Testing 14 moments of five fermion modes

The c are fermion operators, and n = c†c. Does any state have these means?
  (a) ⟨n₁⟩ = 0.65, ⟨n₂⟩ = 0.55, ⟨n₃⟩ = 0.5, ⟨n₄⟩ = 0.55, ⟨n₁n₄⟩ = 0.4, ⟨n₂n₄⟩ = 0.3, ⟨n₃n₅⟩ = 0.45, ⟨n₄n₅⟩ = 0.3, ⟨c†₁c₂⟩ = −0.3, ⟨c†₃c₄⟩ = −0.3, ⟨n₄c†₁c₂⟩ = −0.1, ⟨n₅c†₃c₄⟩ = −0.3, ⟨c†₁c†₅c₄c₃⟩ = 0.05, ⟨c†₂c†₅c₄c₃⟩ = 0
  (b) ⟨n₁⟩ = 0.1, ⟨n₂⟩ = 0.4, ⟨n₃⟩ = 0.52, ⟨n₄⟩ = 0.48, ⟨n₁n₄⟩ = 0.08, ⟨n₂n₄⟩ = 0.08, ⟨n₃n₅⟩ = 0.18, ⟨n₄n₅⟩ = 0.32, ⟨c†₁c₂⟩ = 0.16, ⟨c†₃c₄⟩ = 0.44, ⟨n₄c†₁c₂⟩ = 0.08, ⟨n₅c†₃c₄⟩ = 0.24, ⟨c†₁c†₅c₄c₃⟩ = 0, ⟨c†₂c†₅c₄c₃⟩ = 0
  (c) ⟨n₁⟩ = 0.32, ⟨n₂⟩ = 0.4, ⟨n₃⟩ = 0.16, ⟨n₄⟩ = 0.52, ⟨n₁n₄⟩ = 0.16, ⟨n₂n₄⟩ = 0.16, ⟨n₃n₅⟩ = 0.04, ⟨n₄n₅⟩ = 0.16, ⟨c†₁c₂⟩ = −0.28, ⟨c†₃c₄⟩ = 0.08, ⟨n₄c†₁c₂⟩ = −0.16, ⟨n₅c†₃c₄⟩ = −0.08, ⟨c†₁c†₅c₄c₃⟩ = 0.12, ⟨c†₂c†₅c₄c₃⟩ = 0.04
  (d) ⟨n₁⟩ = 0.72, ⟨n₂⟩ = 0.42, ⟨n₃⟩ = 0.7, ⟨n₄⟩ = 0.08, ⟨n₁n₄⟩ = 0, ⟨n₂n₄⟩ = 0.08, ⟨n₃n₅⟩ = 0.08, ⟨n₄n₅⟩ = 0, ⟨c†₁c₂⟩ = 0.16, ⟨c†₃c₄⟩ = 0, ⟨n₄c†₁c₂⟩ = −0.2, ⟨n₅c†₃c₄⟩ = 0, ⟨c†₁c†₅c₄c₃⟩ = −0.1, ⟨c†₂c†₅c₄c₃⟩ = 0.3

(a) For A = x₁·c†₄c₁ + x₂·c†₄c₂ + x₃·c†₅c₃ + x₄·c†₅c₄ with real x, every state has ⟨A†A⟩ = xᵀMx ≥ 0 (the G condition). Here Mᵢⱼ is the real part of ⟨Oᵢ†Oⱼ⟩, for the operators O in A. The given means are real, so the adjoint of each operator has the same mean:
  M₁₁ = ⟨n₁⟩ − ⟨n₁n₄⟩; M₁₂ = ⟨c†₁c₂⟩ − ⟨n₄c†₁c₂⟩; M₁₃ = −⟨c†₁c†₅c₄c₃⟩; M₁₄ = 0
  M₂₂ = ⟨n₂⟩ − ⟨n₂n₄⟩; M₂₃ = −⟨c†₂c†₅c₄c₃⟩; M₂₄ = 0
  M₃₃ = ⟨n₃⟩ − ⟨n₃n₅⟩; M₃₄ = ⟨c†₃c₄⟩ − ⟨n₅c†₃c₄⟩
  M₄₄ = ⟨n₄⟩ − ⟨n₄n₅⟩
With the given numbers, M = [[0.25, −0.2, −0.05, 0], [−0.2, 0.25, 0, 0], [−0.05, 0, 0.05, 0], [0, 0, 0, 0.25]]. No principal 2 × 2 minor is negative. Completing squares,
  20xᵀMx = 5x₄² + (−x₁ + x₃)² + 4(x₁ − x₂)² + x₂².

No square has a negative coefficient, which proves nothing by itself. But the means are those of 2|11010⟩ − |11001⟩ − 2|10101⟩ + 2|10011⟩ + |01110⟩ + 2|01101⟩ − |01011⟩ + |00111⟩ (created in the order of the modes), of squared norm 20.

(b) With the given numbers, M = [[0.02, 0.08, 0, 0], [0.08, 0.32, 0, 0], [0, 0, 0.34, 0.2], [0, 0, 0.2, 0.16]]. Completing squares,
  50xᵀMx = (x₁ + 4x₂)² + (1/2)(5x₃ + 4x₄)² + (9/2)x₃².

The means pass, and are those of |10100⟩ + 2|10010⟩ + 4|01100⟩ + 2|01010⟩ + 3|00101⟩ + 4|00011⟩, of squared norm 50.

(c) With the given numbers, M = [[0.16, −0.12, −0.12, 0], [−0.12, 0.24, −0.04, 0], [−0.12, −0.04, 0.12, 0.16], [0, 0, 0.16, 0.36]]. Completing squares,
  25xᵀMx = (1/9)(4x₃ + 9x₄)² + (1/4)(4x₁ − 3x₂ − 3x₃)² + (1/60)(15x₂ − 13x₃)² − (173/45)x₃².

The squared forms are independent, so a negative coefficient makes xᵀMx negative for some x, and no state has these means. For example, A = c†₄c₁ + c†₄c₂ + 2c†₅c₃ − c†₅c₄ demands ⟨n₁⟩ + ⟨n₂⟩ + 4⟨n₃⟩ + ⟨n₄⟩ + 2⟨c†₁c₂⟩ − 4⟨c†₃c₄⟩ − ⟨n₁n₄⟩ − ⟨n₂n₄⟩ − 4⟨n₃n₅⟩ − ⟨n₄n₅⟩ − 2⟨n₄c†₁c₂⟩ + 4⟨n₅c†₃c₄⟩ − 4⟨c†₁c†₅c₄c₃⟩ − 4⟨c†₂c†₅c₄c₃⟩ ≥ 0, but 0.32 + 0.4 + 4·0.16 + 0.52 + 2·(−0.28) − 4·0.08 − 0.16 − 0.16 − 4·0.04 − 0.16 − 2·(−0.16) + 4·(−0.08) − 4·0.12 − 4·0.04 = −0.28.

(d) With the given numbers, M = [[0.72, 0.36, 0.1, 0], [0.36, 0.34, −0.3, 0], [0.1, −0.3, 0.62, 0], [0, 0, 0, 0.08]]. Completing squares,
  50xᵀMx = 4x₄² + (1/17)(18x₁ + 17x₂ − 15x₃)² + (1/4896)(288x₁ + 355x₃)² − (2297/288)x₃².

No state has these means: A = c†₄c₁ − 2c†₄c₂ − c†₅c₃ demands ⟨n₁⟩ + 4⟨n₂⟩ + ⟨n₃⟩ − 4⟨c†₁c₂⟩ − ⟨n₁n₄⟩ − 4⟨n₂n₄⟩ − ⟨n₃n₅⟩ + 4⟨n₄c†₁c₂⟩ + 2⟨c†₁c†₅c₄c₃⟩ − 4⟨c†₂c†₅c₄c₃⟩ ≥ 0, but 0.72 + 4·0.42 + 0.7 − 4·0.16 − 4·0.08 − 0.08 + 4·(−0.2) + 2·(−0.1) − 4·0.3 = −0.14.